Sturmian bounds for Li₄H₆¹⁷⁺ as a tetrahedron with a larger concentric octahedron

Nuclei 1–4 (charge 3) are 0.48 from the origin along (1,1,1), (1,−1,−1), (−1,1,−1) and (−1,−1,1); nuclei 5–10 (charge 1) are 0.72 from the origin along ±x, ±y and ±z. They are held fixed. An electron in ℝ³, at distances r₁, …, r₁₀ from them, has H = −½Δ − 3/r₁ − 3/r₂ − 3/r₃ − 3/r₄ − 1/r₅ − … − 1/r₁₀ in atomic units. We enclose its ground energy E.

Bounds are rounded outwards (lower ones down, upper ones up), and the ratios Mv/v up for E's lower bound and down for its upper one. Gaps and percentages of −E come from the printed bounds.

The point group Td makes the sites within {1–4} and {5–10} equivalent. The table gives the distances Rᵢⱼ, the potential of the other charges Zⱼ, and ⟨H⟩ (rounded up) in each nucleus's own 1s orbital. Distances, overlaps and matrices are shown rounded, but used unrounded.
site | to 1–4 | to 5–10 | Σ Zⱼ/Rᵢⱼ | 1s energy
1 | 0.784 (×3) | 0.591 (×3), 1.07 (×3) | 19.4 | −23.0
5 | 0.591 (×2), 1.07 (×2) | 1.02 (×4), 1.44 | 20.4 | −13.4
Site 1 gives E ≤ −23.0, and merging all 18 units of charge gives E ≥ −162.

In the inner product of −½Δ + k²/2, k/rᵢ = Σₙ Pᵢₙ/n, where Pᵢₙ projects on the n² Sturmians of shell n about site i (hydrogen orbitals, all with exponent k). So H ≥ −k²/2 exactly when K = Σ ZᵢPᵢₙ/n is at most k (Birman–Schwinger). Past shell N, replacing 1/n by 1/(N+1) raises K and gives a lower bound on E, while replacing it by 0 gives an upper bound. As Σₙ Pᵢₙ = 1, either leaves a finite matrix.

For N = 1, K ≤ 9 + ½Σ ZᵢPᵢ₁, and that sum's nonzero eigenvalues are those of Mᵢⱼ = S(Rᵢⱼ)Zⱼ, with the overlap S(R) = (1+kR)e^(−kR). For a positive v, the top one lies between the least and greatest (Mv)ᵢ/vᵢ (Collatz–Wielandt). At k = 10.7, S(0.591) = 0.013, S(0.784) = 0.0021 and the rest are under 0.0005. Here are M, with its columns summed over equivalent sites, and a v:
M | 1–4 | 5–10 | v | Mv/v
1 | 3.019 | 0.040 | 1 | 3.059
5 | 0.079 | 1.001 | 1 | 1.081
So K ≤ 9 + 3.059/2 ≤ 10.7, and E ≥ −57.245.
For the upper bound, K ≥ Σ ZᵢPᵢ₁. At k = 4.5, S(0.591) = 0.256, S(0.784) = 0.133, S(1.02) = 0.057, S(1.07) = 0.047 and S(1.44) = 0.011. Here are M, with its columns summed over equivalent sites, and a v:
M | 1–4 | 5–10 | v | Mv/v
1 | 4.197 | 0.908 | 2 | 4.651
5 | 1.816 | 1.240 | 1 | 4.872
So K reaches 4.651 ≥ 4.5, and E ≤ −10.125.

For N = 2, K ≤ 6 + Σ Zᵢ(2Pᵢ₁/3 + Pᵢ₂/6). The ground state is positive, hence symmetric, which leaves 6 functions: the 1s, the 2s and the 2p that points away from the centroid, each summed over equivalent sites and divided by the root of their number. With w = kR, overlaps along a bond are e^(−w) times −2w²/3 (1s, 2s), 1+w−2w²/3+w³/3 (2s, 2s), 2w(1+w)/3 (1s, facing 2p), w(1+w−w²)/3 (2s, facing 2p), 1+w−w³/3 (parallel 2pσ) and 1+w+w²/3 (2pπ). At k = 8.2, let G be the Gram matrix, and d be 8.2 − 6 divided by 2Zᵢ/3 or Zᵢ/6. Then G ≤ diag(d) proves K ≤ k.
G | 1s on 1–4 | 2s on 1–4 | 2p on 1–4 | 1s on 5–10 | 2s on 5–10 | 2p on 5–10 | d
1s on 1–4 | 1.036 | −0.134 | −0.126 | 0.116 | −0.320 | −0.292 | 1.1
2s on 1–4 | −0.134 | 1.332 | 0.287 | −0.320 | 0.610 | 0.479 | 4.4
2p on 1–4 | −0.126 | 0.287 | 1.296 | −0.057 | 0.121 | 0.289 | 4.4
1s on 5–10 | 0.116 | −0.320 | −0.057 | 1.009 | −0.045 | −0.036 | 3.3
2s on 5–10 | −0.320 | 0.610 | 0.121 | −0.045 | 1.152 | 0.116 | 13.2
2p on 5–10 | −0.292 | 0.479 | 0.289 | −0.036 | 0.116 | 1.107 | 13.2
diag(d) − G has the positive pivots 0.0640, 2.79, 2.75, 1.91, 8.94 and 8.47, so E ≥ −33.62.

More shells, with k tuned, give these bounds in interval arithmetic. Only functions invariant under Td are needed, as the ground state is positive.
N | functions | tail 18/(N+1) | lower | upper | gap/(−E) | time
1 | 2 | 9 | −55.3 | −10.5 | 166% | 20 ms
2 | 6 | 6 | −33.4 | −16.8 | 62% | 20 ms
3 | 13 | 9/2 | −28.2 | −22.5 | 21% | 20 ms
4 | 24 | 18/5 | −27.4 | −25.7 | 6.3% | 20 ms
6 | 61 | 18/7 | −27.03 | −26.74 | 1.1% | 20 ms
8 | 124 | 2 | −26.97 | −26.85 | 0.45% | 40 ms
12 | 353 | 18/13 | −26.938 | −26.903 | 0.13% | 0.2 s
16 | 765 | 18/17 | −26.931 | −26.914 | 0.063% | 0.6 s
20 | 1413 | 6/7 | −26.9278 | −26.9192 | 0.032% | 2.0 s
From N = 12 to 20 the gap falls like N^−2.7. The upper bound passes site 1's −23.0 by N = 4. An uncertified Ritz calculation in 502 Gaussians gives −26.9239.

A cut only misprices the weight beyond it. Here, uncertified, are the N = 20 trial state's weights ⟨Pᵢₙ⟩ in percent, the Gaussians' ⟨1/rᵢ⟩ = −∂E/∂Zᵢ, and the same derivative of the N = 2 lower bound.
site | n=1 | 2 | 3 | 4 | 5 | 6 | n>6 | ⟨1/rᵢ⟩ | at N=2
1 | 15.8 | 26.2 | 32.0 | 19.9 | 3.2 | 0.8 | 2.1 | 2.00 | 3.65
5 | 2.3 | 13.3 | 31.6 | 32.0 | 13.8 | 3.2 | 3.8 | 1.37 | 2.49
So ⟨−½Δ⟩ ≈ −26.92 + 12×2.00 + 6×1.37 ≈ 5.3. Cutting only some sites from 16 shells to 2 drops the lower bound from −26.94 to −29.14 for {1–4} (8.2% of −E) and −28.73 for {5–10} (6.6%).

Multiplying every length by t, at N = 16, with the nuclear repulsion U ≥ 177.2/t:
t | E | gap/(−E) | E + U at least
0.25 | [−72.4990, −72.4912] | 0.011% | 636
0.5 | [−45.8230, −45.8135] | 0.021% | 308
0.75 | [−33.807, −33.793] | 0.041% | 202
1 | [−26.931, −26.914] | 0.063% | 150
1.25 | [−22.472, −22.450] | 0.098% | 119
1.5 | [−19.350, −19.321] | 0.15% | 98.7
2 | [−15.298, −15.245] | 0.35% | 73.3
E rises with t (Lieb–Simon), so each row's lower bound holds out to the next, starting from −162 at t = 0. That keeps E + U above Li²⁺'s −4.5 for all t ≤ 2.